Density-matrix conditions for a heptagonal bipyramid in the extended Hubbard model

The nine sites have one orbital each, and the 21 bonds are 1–2–…–8, 1–7, 1–8, 1–9, 2–8, 2–9, 3–8, 3–9, 4–8, 4–9, 5–8, 5–9, 6–8, 6–9 and 7–9. The Hamiltonian is H = −t Σ hᵢⱼ + U Σ nᵢ↑nᵢ↓ + V Σ (nᵢ − 1)(nⱼ − 1), where hᵢⱼ = Σσ (c†ᵢσ cⱼσ + h.c.) hops along a bond. Here t = −1, U = 8 and V = 1.5 on the bonds, so energies are in units of |t|.

We bound E₀, the lowest energy of this finite lattice model with 11 electrons and any spin, by minimizing ⟨H⟩ under conditions that every two-electron density matrix obeys. The dual solutions are verified in interval arithmetic.

Bounds are rounded outwards (lower ones down, upper ones up, after a tiny safety margin that can shift even round values). Gaps, gains and their percentages come from the printed numbers.

The one-electron levels are −2.873, −1.802 (twice), −0.445 (twice), 0, 1.247 (twice) and 4.873, so 11 free electrons leave an open shell, with one in the orbital at 0. The best determinant found, with Sᶻ = 3/2, gives E₀ ≤ 8.695 and a Lanczos vector of spin 1/2 over 10,584 determinants gives E₀ ≤ 6.816, a correlation energy of 1.879.

Averaged over spin rotations and the 28 permutations of the sites that preserve H, the one- and two-electron density matrices have 129 distinct entries, which fix ⟨H⟩ and are tied by ⟨Σnᵢ⟩ = 11 and ⟨c†c(Σnᵢ − 11)⟩ = 0. Condition D asks for ⟨A†A⟩ ≥ 0 for every combination A of products cc, which gives blocks of 45 singlet and 36 triplet pairs. Alone, it lets all 55 electron pairs take the ground state of two electrons with the one-body terms divided by 10, after the products of charges are expanded. That energy is at least −2.1684 for a singlet and −2.1633 for a triplet, so E₀ ≥ 31.5 + 55×(−2.1684) = −87.7620. This puts 5.77 electrons in one orbital.

Q does the same for c†c†, and G for c†c less a constant, with 81 charge and 81 spin operators. T1 and T2 ask for ⟨A†A + AA†⟩ ≥ 0 with A made of ccc or of c†cc, in which three-electron terms cancel; T2 has 729 spin-½ and 324 spin-3/2 operators. Symmetry splits the blocks further.

conditions | largest block | seconds | E₀ ≥ | gap/correlation energy
DQ | 22 | 0.1 | −7.036 | 737%
DG | 35 | 0.2 | 4.142 | 142%
DQG | 35 | 0.2 | 5.653 | 62%
DQG + T1 | 90 | 0.8 | 5.983 | 44%
DQG + T2 terms within a bond | 50 | 0.5 | 5.718 | 58%
DQG + T2 terms on any two sites | 95 | 0.6 | 5.825 | 53%
DQG + T1 + T2 | 275 | 11 | 6.298 | 28%
DQG at Sᶻ = ½, without the spin average | 69 | 1.5 | 5.812 | 53%

The optima found violate the missing conditions by these lowest eigenvalues, for A with a unit vector of coefficients over distinct products of spin orbitals.

optimum | Q (singlet, triplet) | G (charge, spin) | T1 (spin ½, 3/2) | T2 (spin ½, 3/2)
D | −4.5, −4.5 | −25, −26 | −4.5, −4.5 | −26, −26
DQ | imposed | −2.3, −1.5 | −0.50, −0.43 | −2.3, −1.6
DG | −0.14, −0.044 | imposed | −0.12, −0.051 | −0.20, −0.093
DQG | imposed | imposed | −0.046, −0.023 | −0.068, −0.044
DQG + T1 | imposed | imposed | imposed | −0.036, −0.034

A most violated T2 operator at the DQG optimum has 0.01%, 58.25% and 41.74% of its weight on one, two and three sites. Of the 0.645 that T1 and T2 gain together, T1 alone brings 51% and T2 within bonds 10%. Taking one block out of DQG lowers its unrounded bound by 5.889 for G's charge block, 1.301 for Q's singlets, 0.536 for G's spin block, 0.046 for Q's triplets and 0.041 for D's singlets, and by under 0.001 for D's triplets. Some of the uncertified optimal moments compare with the symmetry-averaged trial state's as follows.

moment | DQ | DQG | all five | trial state
⟨n₁⟩ | 1.284 | 1.255 | 1.256 | 1.258
⟨n₈⟩ | 1.008 | 1.107 | 1.105 | 1.096
⟨n₁↑n₁↓⟩ | 0.284 | 0.279 | 0.286 | 0.300
⟨n₈↑n₈↓⟩ | 0.027 | 0.152 | 0.163 | 0.168
⟨h₁₂⟩ | −0.459 | −0.819 | −0.798 | −0.853
⟨h₁₈⟩ | −0.117 | −0.454 | −0.456 | −0.460
⟨S₁·S₂⟩ | −0.012 | −0.172 | −0.168 | −0.175
⟨S₁·S₈⟩ | −0.021 | −0.063 | −0.066 | −0.039
natural occupation 5 | 1.155 | 1.714 | 1.706 | 1.798
natural occupation 6 | 1.001 | 1.039 | 1.035 | 1.000
natural occupation 7 | 1.001 | 0.375 | 0.403 | 0.302

As the electron number N varies, the first three rungs give these lower bounds.

N | best determinant | trial spin | E₀ ≤ | DQ | DG | DQG | last gap/correlation energy
7 | −6.480 | 1/2 | −8.007 | −23.703 | −9.440 | −9.360 | 89%
8 | −5.904 | 0 | −7.063 | −28.395 | −9.093 | −8.949 | 163%
9 | −3.983 | 1/2 | −4.878 | −31.501 | −6.764 | −6.544 | 186%
10 | 1.302 | 0 | −0.132 | −19.386 | −2.200 | −1.535 | 98%
11 | 8.695 | 1/2 | 6.816 | −7.036 | 4.142 | 5.653 | 62%
12 | 16.629 | 0 | 15.341 | 5.813 | 12.247 | 14.451 | 69%
13 | 25.547 | 1/2 | 24.823 | 19.326 | 22.121 | 24.474 | 48%